Exactly solvable pieces for the spin-1 Heisenberg model on the frustrated bilayer anisotropic triangular lattice, J = (1, 1, 1/2, 1, 1/3)

Spins 1 sit on the infinite frustrated bilayer anisotropic triangular lattice. Its 2D cell has two sites (A1, A2), and A1(0,1) is A1 shifted by (0,1) cells. Each cell's 13 bonds form five symmetry classes:
class 1, J₁ = 1: A1–A1(0,1), A1–A1(1,−1), A2–A2(0,1), A2–A2(1,−1) (in a layer, making separate nets)
class 2, J₂ = 1: A1–A1(1,0), A2–A2(1,0) (in a layer, making chains)
class 3, J₃ = 1/2: A1–A2 (rungs, making dimers)
class 4, J₄ = 1: A1–A2(0,1), A1–A2(0,−1), A1–A2(1,−1), A1–A2(−1,1) (diagonals between the layers, making separate nets)
class 5, J₅ = 1/3: A1–A2(1,0), A1–A2(−1,0) (diagonals between the layers, making chains)
H = Σ J Sᵢ·Sⱼ counts each bond once, with ħ = 1. Bound the ground-state energy per site, e.

Decimal bounds are rounded outwards (lower ones down, upper ones up). Gaps and percentages come from the printed numbers.

Let cₖ be the mean of ⟨S·S⟩ over class k. The classes have 2, 1, 1/2, 2 and 1 bonds per site, so e = 2c₁ + c₂ + (1/4)c₃ + 2c₄ + (1/3)c₅. An operator inequality on a small piece, averaged over its symmetry copies, constrains c₁, c₂, c₃, c₄ and c₅ in any state. Minimizing e under such constraints gives a lower bound. A piece's sites are numbered as listed, and a sum of spins shares its letter with its quantum number.

Single bonds allow −2 ≤ c₁, c₂, c₃, c₄, c₅ ≤ 1, so e ≥ −67/6, with the optimum c = (−2, −2, −2, −2, −2).

Stars.
(a) On the ten-arm star {A1, A1(1,0), A1(−1,0), A1(0,1), A1(0,−1), A2(0,1), A2(0,−1), A1(1,−1), A1(−1,1), A2(1,−1), A2(−1,1)}, K = S₂+…+S₁₁ and T = S₁+K give S₁·K = (1/2)T(T+1) − (1/2)K(K+1) − 1, with minimum −11 at (K, T) = (10, 9) (next −10 at (9, 8), then −9 at (8, 7)). Its bonds 1–4, 1–5, 1–8, 1–9 (class 1), 1–2, 1–3 (class 2) and 1–6, 1–7, 1–10, 1–11 (class 4) give 4c₁ + 2c₂ + 4c₄ ≥ −11, which the last optimum's −20 violates.
(b) On the eleven-arm star {A1, A2, A1(1,0), A1(−1,0), A1(0,1), A1(0,−1), A2(0,1), A2(0,−1), A1(1,−1), A1(−1,1), A2(1,−1), A2(−1,1)}, K = S₂+…+S₁₂ and T = S₁+K give S₁·K = (1/2)T(T+1) − (1/2)K(K+1) − 1, with minimum −12 at (K, T) = (11, 10) (next −11 at (10, 9), then −10 at (9, 8)). Its four class-1, two class-2, one class-3 and four class-4 bonds give 4c₁ + 2c₂ + c₃ + 4c₄ ≥ −12, which the last optimum's −22 violates.
(c) On the twelve-arm star {A1, A1(1,0), A1(−1,0), A1(0,1), A1(0,−1), A2(1,0), A2(−1,0), A2(0,1), A2(0,−1), A1(1,−1), A1(−1,1), A2(1,−1), A2(−1,1)}, K = S₂+…+S₁₃ and T = S₁+K give S₁·K = (1/2)T(T+1) − (1/2)K(K+1) − 1, with minimum −13 at (K, T) = (12, 11) (next −12 at (11, 10), then −11 at (10, 9)). Its four class-1, two class-2, four class-4 and two class-5 bonds give 4c₁ + 2c₂ + 4c₄ + 2c₅ ≥ −13, which the last optimum's −24 violates.
By (a), (b) and (c), e = (1/12)(4c₁ + 2c₂ + 4c₄) + (1/4)(4c₁ + 2c₂ + c₃ + 4c₄) + (1/6)(4c₁ + 2c₂ + 4c₄ + 2c₅) ≥ −11/12 − 3 − 13/6 = −73/12, now at c = (−1, −1, −1, −5/4, −1).

Simplices.
(d) On the tetrahedron {A1, A2, A2(0,1), A2(−1,1)}, T = S₁+S₂+S₃+S₄ gives S₁·S₂ + S₁·S₃ + S₁·S₄ + S₂·S₃ + S₂·S₄ + S₃·S₄ = (1/2)T(T+1) − 4, with minimum −4 at T = 0 (next −3 at 1, then −1 at 2). Its bonds 2–3, 2–4 (class 1), 3–4 (class 2), 1–2 (class 3) and 1–3, 1–4 (class 4) give 2c₁ + c₂ + c₃ + 2c₄ ≥ −4, which the last optimum's −13/2 violates.
(e) On the 6-site simplex {A1, A2, A1(1,0), A1(0,1), A2(1,0), A2(0,1)}, T = S₁+…+S₆ gives (the sum of all pairs' products among S₁, S₂, S₃, S₄, S₅, S₆) = (1/2)T(T+1) − 6, with minimum −6 at T = 0 (next −5 at 1, then −3 at 2). Its four class-1, two class-2, three class-3, four class-4 and two class-5 bonds give 4c₁ + 2c₂ + 3c₃ + 4c₄ + 2c₅ ≥ −6, which the last optimum's −16 violates.
By c₃ ≤ 1, (d) and (e), e = (11/12)(−c₃) + (2/3)(2c₁ + c₂ + c₃ + 2c₄) + (1/6)(4c₁ + 2c₂ + 3c₃ + 4c₄ + 2c₅) ≥ −11/12 − 8/3 − 1 = −55/12, now at c = (−1, −1/2, 1, −5/4, 1/2).

Complete multipartite pieces gain nothing, as c = (−1, −1/2, 1, −5/4, 1/2) still satisfies all 78 inequalities kept for these pieces, which aren't listed here.

Pieces with weighted inner bonds.
(f) On the three-triangle windmill {A1, A1(1,0), A1(0,1), A1(−1,0), A1(−1,1), A1(0,−1), A1(1,−1)}, K = S₂+S₃, L = S₄+S₅, M = S₆+S₇, N = K+L+M and T = S₁+N give 2S₁·N + S₆·S₇ + S₄·S₅ + S₂·S₃ = T(T+1) − N(N+1) + (1/2)M(M+1) + (1/2)L(L+1) + (1/2)K(K+1) − 8, with minimum −11 at (K, L, M, N, T) = (1, 1, 1, 3, 2), (1, 1, 2, 4, 3), (1, 2, 2, 5, 4) and (2, 2, 2, 6, 5) (next −10), up to swapping like groups of sites. Its bonds 1–3, 1–5, 1–6, 1–7, 2–3, 4–5 (class 1) and 1–2, 1–4, 6–7 (class 2), counted with their weights, give 10c₁ + 5c₂ ≥ −11, which the last optimum's −25/2 violates.
(g) The three-triangle windmill {A1, A1(1,0), A2(0,1), A1(−1,0), A2(−1,1), A2(0,−1), A2(1,−1)} has the levels of (f). Its bonds 1–2, 1–4, 6–7 (class 2) and 1–3, 1–5, 1–6, 1–7, 2–3, 4–5 (class 4), counted with their weights, give 5c₂ + 10c₄ ≥ −11, which the last optimum's −15 violates.
(h) On the four-triangle windmill {A1, A1(0,1), A1(−1,1), A1(0,−1), A1(1,−1), A2(0,1), A2(−1,1), A2(0,−1), A2(1,−1)}, K = S₂+S₃, L = S₄+S₅, M = S₆+S₇, N = S₈+S₉, P = K+L+M+N and T = S₁+P give 2S₁·P + S₈·S₉ + S₆·S₇ + S₄·S₅ + S₂·S₃ = T(T+1) − P(P+1) + (1/2)N(N+1) + (1/2)M(M+1) + (1/2)L(L+1) + (1/2)K(K+1) − 10, with minimum −14 at (K, L, M, N, P, T) = (1, 1, 1, 1, 4, 3), (1, 1, 1, 2, 5, 4), (1, 1, 2, 2, 6, 5), (1, 2, 2, 2, 7, 6) and (2, 2, 2, 2, 8, 7) (next −13), up to swapping like groups of sites. Its four class-1, four class-2 and four class-4 bonds, counted with their weights, give 8c₁ + 4c₂ + 8c₄ ≥ −14, which the last optimum's −20 violates.
(i) On the 9-site piece {A1, A1(0,1), A2(0,1), A1(−1,1), A2(−1,1), A1(0,−1), A2(0,−1), A1(1,−1), A2(1,−1)}, K = S₂+S₃+S₄+S₅, L = S₆+S₇+S₈+S₉, M = K+L and T = S₁+M give 3S₁·M + S₆·S₇ + S₆·S₈ + S₆·S₉ + S₇·S₈ + S₇·S₉ + S₈·S₉ + S₂·S₃ + S₂·S₄ + S₂·S₅ + S₃·S₄ + S₃·S₅ + S₄·S₅ = (3/2)T(T+1) − (3/2)M(M+1) + (1/2)L(L+1) + (1/2)K(K+1) − 11, with minimum −17 at (K, L, M, T) = (2, 2, 4, 3), (2, 3, 5, 4) and (3, 3, 6, 5) (next −16), up to swapping like groups of sites. Its four class-1, four class-2, four class-3, four class-4 and four class-5 bonds, counted with their weights, give 12c₁ + 4c₂ + 4c₃ + 12c₄ + 4c₅ ≥ −17, which the last optimum's −23 violates.
By c₃ ≤ 1, (f), (g), (h) and (i), e = (1/12)(−c₃) + (1/30)(10c₁ + 5c₂) + (1/30)(5c₂ + 10c₄) + (1/12)(8c₁ + 4c₂ + 8c₄) + (1/12)(12c₁ + 4c₂ + 4c₃ + 12c₄ + 4c₅) ≥ −1/12 − 11/30 − 11/30 − 7/6 − 17/12 = −17/5, now at c = (−13/20, −9/10, 1, −13/20, −9/20).

Trial states give upper bounds.
Point the spins in a plane, with A1 at 0°, A2 at 0°, and turn them by 90° and 225° per cell along the two axes. Then c₁ = cos 135°, c₂ = cos 90°, c₃ = cos 0°, c₄ = cos 135° and c₅ = cos 90°, so e ≤ −2.5784.
Put the whole cell up, reversing with each step along the second axis. Then 4 of 4, 0 of 2, 0 of 1, 4 of 4 and 0 of 2 bonds are antiparallel, so c = (−1, 1, 1, −1, 1) and e ≤ −29/12 < −2.4166.
On each antiparallel bond, with i up and j down, now apply exp(−2iθ SˣᵢSʸⱼ), and write s = sin θ, u = cos θ. These gates commute, and a partner of spin S shortens a site's mean spin by u^(2S). Summing 2S over a site's partners gives m = 16. With g = uᵐ⁻¹, a gated bond's ⟨S·S⟩ is multiplied by gᵢgⱼ + s(gᵢ + gⱼ), and any other's by u^(2S) for each partner that its ends don't share:
  c₁ = −u³⁰ − 2su¹⁵
  c₂ = u¹⁶
  c₃ = 1
  c₄ = −u³⁰ − 2su¹⁵
  c₅ = u¹⁶
At s = 0.08, c ≈ (−1.06066, 0.94993, 1, −1.06066, 0.94993) and e ≤ −2.7260.

Each row keeps the pieces above it, except in the last column. Gaps run from the exact fractions above to the −2.7260 of the gated state, relative to its magnitude.
pieces added | inequalities kept for these pieces (the strongest for each left side) | e ≥ | gap | e ≥ from these and single bonds
single bonds | 10 | −11.1667 | 310% | −11.1667
stars | 58 | −6.0834 | 123% | −6.0834
simplices | 12 | −4.5834 | 68% | −4.5834
complete multipartite pieces | 78 | −4.5834 | 68% | −6.3125
pieces with weighted inner bonds | 7726 | −3.4000 | 25% | −3.4000
The last column also rests on:
  2c₁ + 2c₂ ≥ −6, from equal weights on the square {A1, A1(0,1), A1(1,0), A1(−1,1)} (opposite corners first)
  2c₂ + 2c₄ ≥ −6, from equal weights on the square {A1, A2(0,1), A1(1,0), A2(−1,1)} (opposite corners first)
  4c₁ + 3c₃ + 4c₄ + 2c₅ ≥ −8, from equal weights on the complete multipartite graph of 1 + 1 + 2 + 2 sites {A1(0,1), A2(0,1), A1, A1(1,0), A2, A2(1,0)}
  8c₁ + 8c₄ ≥ −18, from equal weights on the complete bipartite graph of 2 + 8 sites {A1, A2, A1(0,1), A1(0,−1), A2(0,1), A2(0,−1), A1(1,−1), A1(−1,1), A2(1,−1), A2(−1,1)}
  8c₁ + 4c₂ + 8c₄ + 4c₅ ≥ −26, from equal weights on the complete bipartite graph of 2 + 12 sites {A1, A2, A1(1,0), A1(−1,0), A1(0,1), A1(0,−1), A2(1,0), A2(−1,0), A2(0,1), A2(0,−1), A1(1,−1), A1(−1,1), A2(1,−1), A2(−1,1)}
  for complete multipartite pieces, e = (5/24)(2c₁ + 2c₂) + (5/24)(2c₂ + 2c₄) + (1/12)(4c₁ + 3c₃ + 4c₄ + 2c₅) + (11/96)(8c₁ + 8c₄) + (1/24)(8c₁ + 4c₂ + 8c₄ + 4c₅) ≥ −5/4 − 5/4 − 2/3 − 33/16 − 13/12 = −101/16
Of the inequalities kept in all rows together, 7860 aren't printed above, as no bound in the table needs them.

So −3.4000 ≤ e ≤ −2.7260. The gated state leaves slack 0 in c₃ ≤ 1, 5.1431 in (f), 5.1431 in (g), 0.8292 in (h) and 3.1436 in (i). Multiplied by 1/12, 1/30, 1/30, 1/12 and 1/12, that is 0%, 25.4%, 25.4%, 10.3% and 38.9% of the gap of 0.6740. With e ≤ −2.7260, single bonds and the lettered inequalities force −1.600 ≤ c₁ ≤ −0.035; c₃ ≥ −0.753; −1.600 ≤ c₄ ≤ −0.035.